Quantum free energy of a tilted Mexican hat at T = 1/2

With ħ and Boltzmann's constant 1, H = (p_x² + p_y²)/2 + V on the whole plane, and V = −x² + (1/2)x − y² + (1/4)(x² + y²)². Bound F = −T ln Z, where Z = tr e^(−H/T).

Bounds are rounded outwards (lower ones down, upper ones up), and the gaps between them come from the printed numbers, unless stated otherwise.

Expanded, V = (1/4)x⁴ + (1/2)x²y² + (1/4)y⁴ − x² − y² + (1/2)x.

Take a Gaussian state centred at (−7/8, 0) with covariances [3/8, 0; 0, 5/8] in position and [5/6, 0; 0, 2/3] in momentum. By Wick, ⟨x⁴⟩ ≈ 2.7307, ⟨x²y²⟩ ≈ 0.71289, ⟨y⁴⟩ ≈ 1.1719, ⟨x²⟩ ≈ 1.1406 and ⟨y²⟩ ≈ 0.6250, so ⟨H⟩ ≈ 0.7500 + 0.6827 + 0.3564 + 0.2930 − 1.1406 − 0.6250 − 0.4375 ≈ −0.1210. The covariances' product has eigenvalues (n + ½)² = 5/16, 5/12, and those Bose occupations give the entropy S = Σ[(n + 1)ln(n + 1) − n ln n] ≈ 0.6638. Any state has ⟨H⟩ − TS ≥ F (Gibbs–Bogoliubov), so F ≤ −0.4529.

Oscillator states |n,m⟩ of frequencies 7/5 and 1 about (−4/5, 0) have ⟨H⟩ ≈ 0.191327n² + 0.357143nm + 0.375000m² + 1.04133n + 0.373571m − 0.319437, whose lowest values are −0.319, 0.429, 0.913, 1.928, 2.019, 2.529. By Peierls's inequality their Boltzmann factors sum to at most Z, so all those with n, m ≤ 17 together give F ≤ −0.4632.

From below, V = (1/3)x² + (1/3)y² + (1/2)x − 16/9 + P with P = (1/4)(x² + y² − 8/3)² ≥ 0. Dropping P lowers every level, and leaves a harmonic well with floor −283/144 at (−3/4, 0) and ω² = 2/3, 2/3. The floor plus Σ T ln(2 sinh(ω/2T)), about −1.96528 + 0.29958 + 0.29958, gives F ≥ −1.3662.

Golden–Thompson, tr e^(A+B) ≤ tr e^A e^B, puts F above its classical value: Z ≤ (T/2π) ∫e^(−V/T). The first factor is 0.07958, and interval arithmetic puts the integral at most 91.01, so F ≥ −0.9900.

Jensen's inequality for paths about their centroid (Feynman–Hibbs) smears V with variance 1/(12T) = 1/6 into (1/4)x⁴ + (1/2)x²y² + (1/4)y⁴ − (2/3)x² − (2/3)y² + (1/2)x − 5/18. The same formula then bounds Z from below, with an integral of at least 43.347, so F ≤ −0.6191.

Another split, picked for its gap in a larger basis, is V = 2x² + 2y² + (1/2)x − 9 + P with P = (1/4)(x² + y² − 6)². Now keep P, and let Π project on the harmonic well's states of few quanta. The levels of ΠHΠ bound F from above. Replacing P by the smaller PΠ(ΠPΠ)⁻¹ΠP (Bazley–Fox) bounds it from below, and changes only finitely many harmonic levels, so the rest sum exactly. Gaps are relative to the estimated mean energy above V's minimum, Δ ≈ 1.59.
quanta | states | F ≥ | F ≤ | gap/Δ | time
1 | 3 | −3.686 | 0.306 | 251% | <0.01 s
2 | 6 | −2.100 | −0.247 | 117% | <0.01 s
4 | 15 | −0.715 | −0.610 | 6.6% | <0.01 s
6 | 28 | −0.6667 | −0.6639 | 0.18% | 0.01 s
8 | 45 | −0.6664 | −0.6652 | 0.075% | 0.02 s
12 | 91 | −0.666147 | −0.666131 | 0.0010% | 0.03 s
16 | 153 | −0.6661442 | −0.6661439 | 1.9×10⁻⁵% | 0.07 s
With 28 states the first levels lie in [−0.469, −0.466], [0.241, 0.245], [0.445, 0.448], [1.253, 1.259], [1.262, 1.268], [1.755, 1.762]. With the first split, 45 states would leave an unrounded gap of 1.0% of Δ. That split's harmonic bound beats the first row's lower bound.

These are the bounds on F over a range of temperatures, with each simple method's parameters chosen anew.
T | harmonic: F ≥ | classical: F ≥ | 153 states | Gaussian: F ≤ | Peierls: F ≤ | Hibbs: F ≤
1 | −2.274 | −1.627 | [−1.426, −1.425] | −1.085 | −1.168 | −1.414
1/2 | −1.367 | −0.990 | [−0.667, −0.666] | −0.452 | −0.463 | −0.619
1/4 | −1.136 | −0.999 | [−0.489, −0.488] | −0.359 | −0.360 | −0.329
1/8 | −1.107 | −1.190 | [−0.469, −0.468] | −0.354 | −0.355 | −0.048